Sum-rule bounds on the Van Vleck susceptibility of germane

Germane, GeH₄, is a regular tetrahedron with twofold axes x, y and z. It has Ge–H = 1.54 Å. Ĥ is the Coulomb Hamiltonian of 8 electrons (28 more are frozen) in 8 orbitals: 4a₁² 4t₂⁶ of Hartree–Fock (RHF) in aug-cc-pVDZ, and the 4 virtual combinations spanning their coupled response to a magnetic field along z. Its rounded integrals define a finite-basis problem, not the continuum one. Energies are in Eh, with totals counted from E(RHF) = −2077.644 Eh. The Fock levels are 4a₁ −0.737 (59% on Ge), 4t₂ −0.471 (60% on H), v₁ 0.252, v₂ 0.330 and v₃ 0.693. Percentages are uncertified weights of orbitals on sets of like atoms and, below, of vectors in excitations i → a of the RHF determinant (only the largest are listed).

ψ is the lowest of 468 ¹A states (in D₂). An excited state n, at ω above it, has strength s = |⟨n|L_z|ψ⟩|², with the electrons' angular momentum taken about the centre of nuclear charge. Bound ξ_zz = ½Σs/ω in atomic units, from the sums m_k = Σsωᵏ, which are expectation values in ψ, and a sharp floor under ω. Bounds are rounded outwards. Widths are taken from the printed bounds; other table entries, intermediate steps and diagnostics use unrounded values.

L_z takes ψ into 432 excited ¹B₁ states, as 59% 4t₂ → v₁, 29% 4t₂ → v₂ and 10% 4a₁ → v₃. The lowest (92% 4t₂ → v₁) has ω ≥ Δ = 0.447. Both ψ and Δ come from an untimed diagonalization, and are then verified. The sums are m₀ = 6.01431, m₁ = 3.08342, m₂ = 1.79422 and m₃ = 1.26833. Putting every ω at Δ gives Unsöld's ξ_zz ≤ ½m₀/Δ = 3.0072/0.447 ≈ 6.73. The mean is a₁ = m₁/m₀ = 0.51268, so by convexity ξ_zz ≥ 3.0072/0.51268 ≈ 5.86. With the variance b₁² = m₂/m₀ − a₁² ≈ 0.03548, the worst case is a 2×2 matrix with elements a₁, b₁ and a* that has one level at Δ. That needs a* = 0.447 + 0.03548/(0.51268 − 0.447) ≈ 0.9872, so ξ_zz ≤ 3.0072/(0.51268 − 0.03548/0.9872) ≈ 6.31. From m₃ the true element is a₂ ≈ 1.120, and 3.0072/(0.51268 − 0.03548/1.120) ≈ 6.251 is a lower bound again. In general the sums through m_2k fix k Lanczos steps, and ξ_zz = ½m₀/(a₁ − b₁²/(a₂ − b₂²/…)). As the derivatives of 1/ω alternate in sign, this is too low when cut off after a_k (Gauss), and too high when closed by the a* that puts a pole at Δ (Radau):
k | a_k | b_k | a* | ξ_zz ≥ | ≤ | width/middle
1 | 0.5127 | 0.1884 | 0.9872 | 5.86 | 6.31 | 7.4%
2 | 1.120 | 0.1929 | 0.7268 | 6.251 | 6.272 | 0.34%
3 | 1.350 | 0.6351 | 1.094 | 6.2622 | 6.2663 | 0.065%
4 | 1.398 | 0.6237 | 1.726 | 6.26512 | 6.26589 | 0.012%

The 4 steps take 1 ms. At k = 2, Gauss puts the rounded strengths 5.563 at 0.459 and 0.451 at 1.174, and Radau 5.100 at 0.447, 0.582 at 0.671 and 0.333 at 1.241. The uncertified spectrum's main lines are 4.83 at 0.447 (92% 4t₂ → v₁), 0.731 at 0.548 (90% 4t₂ → v₂) and 0.355 at 1.142 (73% 4a₁ → v₃). Radau's pole at Δ gives 91% of its bound, and the real level 86% of ξ_zz. The upper side has 29% of the unrounded slack.

For comparison, coupled Hartree–Fock with all electrons and all of aug-cc-pVDZ gives ξ_zz = 6.42 (uncertified). Adding the diamagnetic term −¼⟨Σ(x² + y²)⟩ = −13.57327 of all electrons to the last row puts the magnetizability along z, in this space and about this origin, in [−7.309, −7.307].

Changing Ge–H from 1.54 Å, with new orbitals:
Ge–H | Δ | m₀ | a₁ | b₁ | ξ_zz at k = 1 | at k = 4
1.30 Å | 0.504 | 4.873 | 0.5867 | 0.234 | [4.15, 4.52] | [4.48442, 4.48498]
1.80 Å | 0.393 | 7.164 | 0.4472 | 0.154 | [8.00, 8.56] | [8.4919, 8.4931]
2.10 Å | 0.342 | 8.486 | 0.3884 | 0.128 | [10.92, 11.64] | [11.5351, 11.5369]
2.50 Å | 0.286 | 10.44 | 0.3313 | 0.109 | [15.7, 16.9] | [16.6770, 16.6804]

So ξ_zz rises at each step from 1.30 Å to 2.50 Å.